# A lower bound for every wave function made of electron pairs in fixed orbitals: two empty orbitals and three lone pairs of the molecule C=C1NO1 with its C1–C2 bond stretched to 2.65 Å

The molecule C₂H₃NO (SMILES C=C1NO1, with its heavy atoms numbered from the left), with its C1–C2 bond stretched from 1.30 to 2.65 Å. We keep 6 electrons in 5 localized RHF/cc-pVDZ orbitals, and freeze the other 24. Filled in the mean field: 1 = sp(C2), 2 = p(O), 3 = p(C1). Empty: 4 = p(C2), 5 = p′(C1). Only h_pp and the Coulomb and exchange integrals are kept, as no others matter below.

H = Σ h_pq E_pq + ½ Σ (pq|rs) (E_pq E_rs − δ_qr E_ps), where E_pq = a†_p↑ a_q↑ + a†_p↓ a_q↓. It is defined by these rounded integrals, in millihartree, with h_pq = h_qp and (pq|rs) = (qp|rs) = (rs|pq). Any others are zero.
h11 = −2296, h22 = −2226, h33 = −1560, h44 = −1963, h55 = −1706
(11|11) = 631, (11|22) = 307, (11|33) = 235, (11|44) = 526, (11|55) = 297, (22|22) = 722, (22|33) = 141, (22|44) = 404, (22|55) = 162, (33|33) = 520, (33|44) = 192, (33|55) = 505, (44|44) = 571, (44|55) = 233, (55|55) = 626
(12|12) = 5, (13|13) = 3, (14|14) = 82, (15|15) = 32, (24|24) = 63, (34|34) = 7, (35|35) = 30, (45|45) = 5

Proved bounds are rounded outwards, the gaps between them come from the printed numbers, and a number after “at most” is rounded up. Means, estimates and other approximate numbers below are rounded one at a time, so a list of them can miss its exact total in the last digit, and one that shows as zero may just be small.

Let E be the lowest energy of 6 electrons among states in which each of these orbitals is either empty or doubly occupied (seniority zero). They include perfect pairing, the antisymmetrized geminal power and pair coupled cluster in these orbitals, so a lower bound on E limits the expectation value of H in any of those wave functions.

## Pairs as hard-core bosons

Let b_p = a_p↓ a_p↑ and N_p = b_p†b_p, which is 0 or 1. The b of different orbitals commute, and b_p b_p† = 1 − N_p. On these states
H = Σ_p (2 h_pp + (pp|pp)) N_p + Σ_{p<q} (4 (pp|qq) − 2 K_pq) N_p N_q + Σ_{p<q} K_pq (b_p†b_q + b_q†b_p),
with K_pq = (pq|pq). Count departures from the mean-field state Φ by x_i = 1 − N_i for its filled orbitals and x_a = N_a for its empty ones. Then the first two sums are
D = −7575 + 1809 x1 + 1948 x2 + 1102 x3 + 829 x4 + 946 x5 + 1218 x1x2 + 934 x1x3 − 1940 x1x4 − 1124 x1x5 + 564 x2x3 − 1490 x2x4 − 648 x2x5 − 754 x3x4 − 1960 x3x5 + 922 x4x5

## A trial state

Moving a pair from i to a raises D by some Δ. If that were the only excitation, it would have the amplitude −t, with t = K/(Δ/2 + √(Δ²/4 + K²)), and would lower the energy by K t. These are the main ones.

| i → a | K | Δ | t | K t |
| --- | --- | --- | --- | --- |
| 1 → 4 | 82 | 698 | 0.116 | 9.5 |
| 1 → 5 | 32 | 1631 | 0.020 | 0.6 |
| 2 → 4 | 63 | 1287 | 0.049 | 3.1 |
| 3 → 4 | 7 | 1177 | 0.006 | 0.0 |
| 3 → 5 | 30 | 88 | 0.3085 | 9.3 |

Tuning the amplitudes numerically for the lowest energy gives
ψ = exp(−0.12 b4†b1 − 0.02 b5†b1 − 0.05 b4†b2 − 0.01 b4†b3 − 0.31 b5†b3) Φ.
Summing exactly over its 9 configurations gives ⟨x⟩ ≈ (0.015, 0.002, 0.088, 0.017, 0.088). D has the mean −7553.55 and the hops −43.66, both rounded up, so E ≤ −7597.2.

## A nearly linear bound on D

The squares will need a positive multiple of each x, so first get rid of most of D's products. They are large, but they are nearly those of the square of the total charge. With y_i = −x_i and y_a = x_a, the sum Σ y is zero, so we may subtract (Σ λ_p y_p)(Σ y). That takes λ_p + λ_q from the coefficient of each y_p y_q, and λ_p from that of x_p, as x² = x. If every y_p y_q had the same coefficient, taking each λ to be half of it would remove them all. In general we tune the λ numerically for the best final bound, together with the bounds on the products that remain. That tuning allows the square of any combination of the b, or of the b†, and not only the simpler squares in the next section. Tuning the λ, with general squares and nothing rounded, reaches a lower bound of about −7598.7 (computed, not proved). With
λ = (820, 398, 126, 628, 294),
D = −7575 + 989 x1 + 1550 x2 + 976 x3 + 201 x4 + 652 x5 − 12 x1x3 − 492 x1x4 − 10 x1x5 + 40 x2x3 − 464 x2x4 + 44 x2x5 − 1540 x3x5
Drop the positive products. Bound each negative one by its own x, using x_p (1 − x_q) ≥ 0:
−12 x1x3 ≥ −12 x1, −492 x1x4 ≥ −492 x1, −10 x1x5 ≥ −10 x1, −464 x2x4 ≥ −464 x2, −1540 x3x5 ≥ −1055 x3 − 485 x5
That leaves
D ≥ −7575 + 475 x1 + 1086 x2 − 79 x3 + 201 x4 + 167 x5

## Squares that vanish to first order

To first order in its amplitudes, a state like ψ is annihilated by B_i = b_i† + Σ_a t_ia b_a† and by B_a = b_a + Σ_i t_ia b_i. Subtract Σ z_p B_p†B_p from H. That removes the hop between i and a exactly if t_ia = K_ia/(z_i + z_a). The squares of the B also contain z_p x_p + r_p (1 − x_p), where r_p = Σ_q z_q t_pq², which we round up, and the r are what lowers the bound. A hop c between two filled or two empty orbitals becomes a square when |c| (x_p + x_q) is added, so that is taken from the x too. The z should be as large as all this allows. Subtracting μ Σ y trades the filled orbitals' coefficients against the empty ones'. The numerically tuned value μ = 124 leaves room for
z = (593, 1205, 47, 87, 48)
B1 = b1† + (82/680) b4† + (32/641) b5†
B2 = b2† + (63/1292) b4†
B3 = b3† + (7/134) b4† + (30/95) b5†
B4 = b4 + (82/680) b1 + (63/1292) b2 + (7/134) b3
B5 = b5 + (32/641) b1 + (30/95) b3

The squares' cross terms also change the hops between two filled or two empty orbitals, to c = K_pq − Σ_s z_s t_ps t_qs. The table below adds up their unrounded sizes for each orbital, and rounds up. The c are about
4.5 for 1–2, 1.7 for 1–3, −0.2 for 2–3, 0.7 for 4–5

| orbital | coefficient of x, with μ | z | r | sizes of its leftover hops | what is left |
| --- | --- | --- | --- | --- | --- |
| 1 | 599 | 593 | 1.39 | 6.2 | 1.19 |
| 2 | 1210 | 1205 | 0.21 | 4.8 | 0.41 |
| 3 | 45 | 47 | 5.03 | 2 | 1.03 |
| 4 | 77 | 87 | 11.62 | 0.7 | 0.92 |
| 5 | 43 | 48 | 6.17 | 0.7 | 0.47 |

No leftover is negative. Hence E ≥ −7575 − 1.39 − 0.21 − 5.03 − 11.62 − 6.17 = −7599.42.

The lower bound is at most 2.3 below the upper bound. Evaluating each nonnegative part in ψ shows where that slack lies.

| part | slack |
| --- | --- |
| the squares for the filled orbitals | 0.6 |
| the squares for the empty orbitals | 0.2 |
| the squares for the leftover hops | 0.4 |
| the products that were dropped or bounded | 0.8 |
| the leftover terms in x, and rounding | 0.2 |
| rounding of the total and of the rows above | 0.1 |

We also tried paying for the hops 1–2, 1–3 and 4–5 with squares of B_p + B_q, for an estimated gain of up to 1.5. But the bound didn't rise, so we stay with the simpler proof.

## Testing a natural-orbital functional

Piris's functional PNOF7 prescribes the means of x_p x_q and b_p†b_q directly, without a wave function. Pair the orbitals as 1–4 and 3–5, and let φ_p = √(⟨x_p⟩(1 − ⟨x_p⟩)). The two orbitals of a pair are excited together, with ⟨b_i†b_a⟩ = −φ_i. Orbitals of different pairs are excited independently, and yet have ⟨b_p†b_q⟩ = −φ_p φ_q. With ⟨x⟩ = 0.018 and 0.115 for the pairs, which is near its minimum, and 0 for any other orbital, its energy is about −7597.3. That is above the proved bound, so this test doesn't rule these means out.

## Result

So, rounding outwards, −7599.5 ≤ E ≤ −7597.2 is proved for this Hamiltonian. The window is 2.3 millihartree wide, against the 22.2 by which the upper bound lies below the mean-field determinant. Diagonalizing in floating point gives E ≈ −7597.3, which isn't part of the proof.